Spin conditions in density-matrix bounds: GeSe at 4.3 Å, (8e, 7o)

The bond is stretched from 2.14 to 4.3 Å. H is the Coulomb Hamiltonian of 8 electrons in the 7 natural orbitals of a CASSCF/cc-pVDZ solution, averaged equally over ³A₁ and ¹A₁, with 29 inner orbitals (15 a₁, 2 a₂, 6 b₁, 6 b₂) kept full. This finite model is defined by its integrals in double precision, and its lower bounds say nothing about the continuum.

Orbitals (C2v labels; main atomic weights):
1 (a₁): Se 4pσ
2 (a₁): Ge 4sσ
3 (b₁), 4 (b₂): π; Se 4p 52%, Ge 4p 48%
5 (b₁), 6 (b₂): π*; Ge 4p 52%, Se 4p 48%
7 (a₁): Ge 4pσ

The determinant Φ with occupations |2212100⟩ and unpaired spins up lies at −4474.9379 hartree. E is H's lowest triplet eigenvalue, in millihartree (mEh) from there, and −E will be called the correlation energy. How much does each way of imposing the spin tighten the lower bound, and can the bounds order the triplet and the singlet of this H?

Energy bounds are rounded outwards (lower ones down, upper ones up). The gaps and percentages that follow come from the printed numbers.

⟨H⟩ is linear in the one- and two-electron density matrices (the moments), so its minimum under conditions that every state obeys is a lower bound, here certified in interval arithmetic. The minimizing moments are called the optimum. With annihilators a, occupations n = a†a and their total N, ⟨B†B⟩ ≥ 0 for any linear combination B of monomials aa (D), a†a† (Q) or a†a (G). For aaa (T1) or a†aa (T2), the three-electron terms cancel in ⟨B†B + BB†⟩ ≥ 0. T2′ is ⟨B†B + CC†⟩ ≥ 0, where C is of type a†aa and B adds single annihilators to it.

Full CI (140 ³A₁ functions) gives a state Ψ with the leading weights |2212100⟩ 0.265, |2221010⟩ 0.265, |2201210⟩ 0.226, |2210120⟩ 0.226, |2012102⟩ 0.0045, |2021012⟩ 0.0045 and occupations 1.999, 1.966, 1.040, 1.040, 0.960, 0.960, 0.035. With such a weight, Φ may lie well above the Hartree–Fock determinant, which would make relative gaps look smaller. Ψ proves E ≤ −159.077 and is numerically exact, so a lower bound's gap to that is its own slack. The lowest singlet (¹A₁, led by |2211110⟩ 0.242, |2222000⟩ 0.216) is at most −159.239, the lowest quintet (⁵A₁, led by |2211110⟩ 0.983, |2011112⟩ 0.017) is at most −158.7 and the lowest septet (⁷A₁, led by |2111111⟩ 0.997, |1211111⟩ 0.0029) is at most 15.1.

With only ⟨X(N − 8)⟩ = 0, for X = 1 or a†a, every spin is admitted, so the singlet caps the bound at −159.239. ⟨X(S_z − 1)⟩ = 0 admits every S ≥ 1. ⟨S²⟩ = 2 on spin-averaged moments admits mixtures, such as 2/3 singlet and 1/3 quintet (2/3×0 + 1/3×6 = 2). Those trial states give 2/3×(−159.239) + 1/3×(−158.7) ≈ −159.1, which is close to E. One can also fix ⟨S²⟩ together with any S_z of the triplet. In the top component, S_z = 1, which is Ψ's and has 5 ↑ and 3 ↓ electrons, ⟨S₋S₊⟩ = 2 − 1×2 = 0, so ⟨XS₊⟩ = 0 as well.

Lower bounds on E, with gaps over the correlation energy (– was not run):
imposed | moments | DQG | DQG+T1 | DQG+T1+T2′ | seconds | ⟨S²⟩ at DQG
no spin | 209 | −166.89 (4.9%) | −162.31 (2.0%) | −161.49 (1.5%) | 0.2/0.4/1.7 | 1.29
S², averaged | 209 | −166.87 (4.9%) | −162.19 (2.0%) | −161.33 (1.4%) | 0.2/0.4/1.6 | 2.00
S_z = 1 alone | 503 | −163.56 (2.8%) | −159.479 (0.25%) | – | 0.6/1.2 | 2.64
S², S_z = 0 | 503 | −166.87 (4.9%) | −162.19 (2.0%) | – | 0.6/1.2 | 2.00
S², S_z = 1, S₊ | 503 | −162.94 (2.4%) | −159.442 (0.23%) | −159.122 (0.028%) | 0.5/1.3/7.0 | 2.00

The top component closes 50% of the averaged DQG gap.

With S_z = 1 alone, the DQG optimum breaks ⟨XS₊⟩ = 0 for X = a†₆↓a₆↑.
term of XS₊ | Ψ | that optimum
a†₁↑a†₆↓a₆↑a₁↓ | 0.000 | 0.000
a†₂↑a†₆↓a₆↑a₂↓ | 0.000 | 0.003
a†₃↑a†₆↓a₆↑a₃↓ | 0.000 | 0.034
a†₄↑a†₆↓a₆↑a₄↓ | 0.000 | 0.034
a†₅↑a†₆↓a₆↑a₅↓ | 0.000 | 0.035
n₆↓ − n₆↑n₆↓ | 0.000 | 0.035
a†₆↓a†₇↑a₇↓a₆↑ | 0.000 | 0.007
sum | 0.000 | 0.148

Even in the top component, the DQG optimum violates T1, for example on orbitals 2 [Ge 4sσ], 3 [π], 5 [π*] and 7 [Ge 4pσ]. Take B₁ = a₇↑a₃↓a₂↓ and B₂ = a₇↓a₅↑a₂↓ (braces are anticommutators).
rounded mean of | Ψ | DQG
{B₁†, B₁} = n₂↓n₃↓n₇↑ + (1−n₂↓)(1−n₃↓)(1−n₇↑) = 1 − n₂↓ − n₃↓ − n₇↑ + n₂↓n₃↓ + n₂↓n₇↑ + n₃↓n₇↑ | 0.000 | 0.001
{B₂†, B₂} = n₂↓n₅↑n₇↓ + (1−n₂↓)(1−n₅↑)(1−n₇↓) | 0.000 | −0.001
{B₁†, B₂} = [n₂↓ + (1−n₂↓)]a†₃↓a†₇↑a₇↓a₅↑ = a†₃↓a†₇↑a₇↓a₅↑ | 0.000 | −0.011
The last column's −0.001 for B₂ is already impossible, and the cross term makes it worse. For B = B₁ + B₂, ⟨B†B + BB†⟩ = 0.001 − 0.001 − 2×0.011 = −0.022, against 0.000 in Ψ. Alone, this 2×2 block gives E ≥ −162.77, closing 4.4% of the gap.

There too, the DQG optimum violates T2, for example on orbitals 2 [Ge 4sσ], 3 [π], 5 [π*] and 7 [Ge 4pσ]. Take B₁ = a†₅↑a₇↓a₂↑ and B₂ = a†₃↓a₇↓a₂↓.
rounded mean of | Ψ | DQG
{B₁†, B₁} = n₂↑(1−n₅↑)n₇↓ + (1−n₂↑)n₅↑(1−n₇↓) = n₅↑ − n₂↑n₅↑ + n₂↑n₇↓ − n₅↑n₇↓ | 0.000 | 0.003
{B₂†, B₂} = n₂↓(1−n₃↓)n₇↓ + (1−n₂↓)n₃↓(1−n₇↓) | 0.000 | 0.000
{B₁†, B₂} = −[n₇↓ + (1−n₇↓)]a†₂↑a†₃↓a₅↑a₂↓ = −a†₂↑a†₃↓a₅↑a₂↓ | 0.000 | 0.012
In the last column B₂ has a mean square of about zero, which by Cauchy–Schwarz leaves no room for such a cross term. For B = B₁ − B₂, ⟨B†B + BB†⟩ = 0.003 + 0.000 − 2×0.012 = −0.021, against 0.000 in Ψ. Alone, this 2×2 block gives E ≥ −162.61, closing 8.5% of the gap.

With averaged moments, the DQG optimum violates T1, for example on orbitals 3, 4 [π] and 5, 6 [π*]. Take B₁ = a₄↓a₄↑a₃↑, B₂ = a₆↓a₅↑a₄↑ and B₃ = a₆↑a₅↑a₄↓.
rounded mean of | averaged Ψ | DQG
{B₁†, B₁} = n₃↑n₄↑n₄↓ + (1−n₃↑)(1−n₄↑)(1−n₄↓) = 1 − n₃↑ − n₄↑ − n₄↓ + n₃↑n₄↑ + n₃↑n₄↓ + n₄↑n₄↓ | 0.250 | 0.201
{B₂†, B₂} = n₄↑n₅↑n₆↓ + (1−n₄↑)(1−n₅↑)(1−n₆↓) | 0.083 | 0.155
{B₃†, B₃} = n₄↓n₅↑n₆↑ + (1−n₄↓)(1−n₅↑)(1−n₆↑) | 0.084 | 0.024
{B₁†, B₂} = −[n₄↑ + (1−n₄↑)]a†₃↑a†₄↓a₆↓a₅↑ = −a†₃↑a†₄↓a₆↓a₅↑ | −0.083 | −0.175
{B₁†, B₃} = [n₄↓ + (1−n₄↓)]a†₃↑a†₄↑a₆↑a₅↑ = a†₃↑a†₄↑a₆↑a₅↑ | −0.083 | 0.103
{B₂†, B₃} = [n₅↑ + (1−n₅↑)]a†₄↑a†₆↓a₆↑a₄↓ = a†₄↑a†₆↓a₆↑a₄↓ | 0.083 | 0.056
For B = B₁ + B₂ − B₃, the last column gives ⟨B†B + BB†⟩ = 0.201 + 0.155 + 0.024 − 2×0.175 − 2×0.103 − 2×0.056 = −0.288, against 0.251 in the averaged Ψ.

The singlet is bounded with averaged moments and ⟨S²⟩ = 0. With the top component's bounds and the two trial energies, that encloses its height above the triplet.
conditions | singlet ≥ | at least | at most
DQG | −164.86 | −164.86 − (−159.077) = −5.783 | −159.239 − (−162.94) = 3.701
DQG+T1 | −162.19 | −162.19 − (−159.077) = −3.113 | −159.239 − (−159.442) = 0.203
DQG+T1+T2′ | −161.43 | −161.43 − (−159.077) = −2.353 | −159.239 − (−159.122) = −0.117
DQG+T1+T2′ proves that the singlet is the lower of the two in these orbitals.